Temple's inequality for a lattice exciton on a hexagon

The bonds ⟨ij⟩ are 1–2, 1–6, 2–3, 3–4, 4–5, 5–6. An electron hops with amplitude −t and a hole with −t′. They have energy U on the same site and V on bonded sites. Enclose the lowest eigenvalue E₀ for
  (a) t = 1; t′ = 3; U = −4; V = −1
  (b) t = 3; t′ = 2; U = −8; V = −1
  (c) t = 1; t′ = 4; U = −4; V = −1

Bounds on energies and overlaps are rounded outwards (lower ones down, upper ones up). Percentages come from the rounded numbers as printed.

(a) Let ψ depend on the particles' sites, in the order named. No off-diagonal element is positive, so by Perron–Frobenius some ground state is nonnegative and has every symmetry. Up to the site permutations (1 2 3 4 5 6) and (1 3)(4 6), the amplitudes (with their weights) are ψ₁ on [1,1] (6), ψ₂ on [1,2] (12), ψ₃ on [1,3] (12), ψ₄ on [1,4] (6). The weight w counts the configurations that share an amplitude. H is symmetric for the squared norm Σ wψ², and ⟨H⟩ = Σ wψ(Hψ)/Σ wψ². On the amplitudes, H acts as
  (Hψ)₁ = −4ψ₁ − 8ψ₂
  (Hψ)₂ = −4ψ₁ − ψ₂ − 4ψ₃
  (Hψ)₃ = −4ψ₂ − 4ψ₄
  (Hψ)₄ = −8ψ₃

Delete row and column 2. What is left maps (1, 2, 3) to (−4, −12, −16), so none of its levels is below the smallest entry-by-entry ratio of the second vector to the first (Barta). By interlacing, the second level of these equations is at least β = −6. Then ⟨(H − E₀)(H − β)⟩ ≥ 0 gives E₀ ≥ ⟨H⟩ − σ²/(β − ⟨H⟩), for a state of variance σ² with ⟨H⟩ < β (Temple), while E₀ ≤ ⟨H⟩.

ψ = (4, 3, 2, 2) has Hψ = (−40, −27, −20, −16), and
  ⟨ψ|ψ⟩ = 96 + 108 + 48 + 24 = 276
  ⟨ψ|Hψ⟩ = −960 − 972 − 480 − 192 = −2604
  ⟨Hψ|Hψ⟩ = 9600 + 8748 + 4800 + 1536 = 24684
So ⟨H⟩ = −2604/276 = −217/23 ≤ −9.4347 and σ² = 24684/276 − (2604/276)² ≈ 0.4197. In terms of the three sums, Temple's bound is (β⟨ψ|Hψ⟩ − ⟨Hψ|Hψ⟩)/(β⟨ψ|ψ⟩ − ⟨ψ|Hψ⟩), so E₀ ≥ [−6·(−2604) − 24684]/[−6·276 + 2604] = −755/79 ≥ −9.5570.

ψ = (13, 9, 6, 5) has Hψ = (−124, −85, −56, −48), and
  ⟨ψ|ψ⟩ = 1014 + 972 + 432 + 150 = 2568
  ⟨ψ|Hψ⟩ = −9672 − 9180 − 4032 − 1440 = −24324
  ⟨Hψ|Hψ⟩ = 92256 + 86700 + 37632 + 13824 = 230412
So ⟨H⟩ = −24324/2568 = −2027/214 ≤ −9.4719 and σ² = 230412/2568 − (24324/2568)² ≈ 0.0062. Then E₀ ≥ [−6·(−24324) − 230412]/[−6·2568 + 24324] = −7039/743 ≥ −9.4738. This state's squared overlap with the ground state is at least (β − ⟨H⟩)/(β − E₀) (Eckart), and so by the lower bound at least 0.999.

Hence −9.4738 ≤ E₀ ≤ −9.4719, a gap of 0.035% of the trial energy's depth below the best unsymmetrized configuration (at −4). Numerically (uncertified) E₀ ≈ −9.47262, so the lower bound has 62% of the slack.

(b) Now
  (Hψ)₁ = −8ψ₁ − 10ψ₂
  (Hψ)₂ = −5ψ₁ − ψ₂ − 5ψ₃
  (Hψ)₃ = −5ψ₂ − 5ψ₄
  (Hψ)₄ = −10ψ₃

Delete row and column 2. What is left maps (1, 2, 3) to (−8, −15, −20), so β = −8.

ψ = (4, 2, 1, 1) has Hψ = (−52, −27, −15, −10), and
  ⟨ψ|ψ⟩ = 96 + 48 + 12 + 6 = 162
  ⟨ψ|Hψ⟩ = −1248 − 648 − 180 − 60 = −2136
  ⟨Hψ|Hψ⟩ = 16224 + 8748 + 2700 + 600 = 28272
So ⟨H⟩ = −2136/162 = −356/27 ≤ −13.1851 and σ² = 28272/162 − (2136/162)² ≈ 0.6694. Then E₀ ≥ [−8·(−2136) − 28272]/[−8·162 + 2136] = −466/35 ≥ −13.3143.

ψ = (15, 8, 4, 3) has Hψ = (−200, −103, −55, −40), and
  ⟨ψ|ψ⟩ = 1350 + 768 + 192 + 54 = 2364
  ⟨ψ|Hψ⟩ = −18000 − 9888 − 2640 − 720 = −31248
  ⟨Hψ|Hψ⟩ = 240000 + 127308 + 36300 + 9600 = 413208
So ⟨H⟩ = −31248/2364 = −2604/197 ≤ −13.2182 and σ² = 413208/2364 − (31248/2364)² ≈ 0.0691. Then E₀ ≥ [−8·(−31248) − 413208]/[−8·2364 + 31248] = −6801/514 ≥ −13.2316. This state's squared overlap with the ground state is at least 0.997.

Hence −13.2316 ≤ E₀ ≤ −13.2182, a gap of 0.26% of the trial energy's depth below the best unsymmetrized configuration (at −8). Numerically E₀ ≈ −13.2223, so the lower bound has 69% of the slack.

(c) Now
  (Hψ)₁ = −4ψ₁ − 10ψ₂
  (Hψ)₂ = −5ψ₁ − ψ₂ − 5ψ₃
  (Hψ)₃ = −5ψ₂ − 5ψ₄
  (Hψ)₄ = −10ψ₃

Delete row and column 2. What is left maps (1, 2, 3) to (−4, −15, −20), so β = −15/2.

ψ = (4, 3, 2, 2) has Hψ = (−46, −33, −25, −20), and
  ⟨ψ|ψ⟩ = 96 + 108 + 48 + 24 = 276
  ⟨ψ|Hψ⟩ = −1104 − 1188 − 600 − 240 = −3132
  ⟨Hψ|Hψ⟩ = 12696 + 13068 + 7500 + 2400 = 35664
So ⟨H⟩ = −3132/276 = −261/23 ≤ −11.3478 and σ² = 35664/276 − (3132/276)² ≈ 0.4442. Then E₀ ≥ [−(15/2)·(−3132) − 35664]/[−(15/2)·276 + 3132] = −2029/177 ≥ −11.4633.

ψ = (15, 11, 8, 7) has Hψ = (−170, −126, −90, −80), and
  ⟨ψ|ψ⟩ = 1350 + 1452 + 768 + 294 = 3864
  ⟨ψ|Hψ⟩ = −15300 − 16632 − 8640 − 3360 = −43932
  ⟨Hψ|Hψ⟩ = 173400 + 190512 + 97200 + 38400 = 499512
So ⟨H⟩ = −43932/3864 = −523/46 ≤ −11.3695 and σ² = 499512/3864 − (43932/3864)² ≈ 0.0063. Then E₀ ≥ [−(15/2)·(−43932) − 499512]/[−(15/2)·3864 + 43932] ≥ −11.3712. This state's squared overlap with the ground state is at least 0.999.

Hence −11.3712 ≤ E₀ ≤ −11.3695, a gap of 0.023% of the trial energy's depth below the best unsymmetrized configuration (at −4). Numerically E₀ ≈ −11.36992, so the lower bound has 75% of the slack.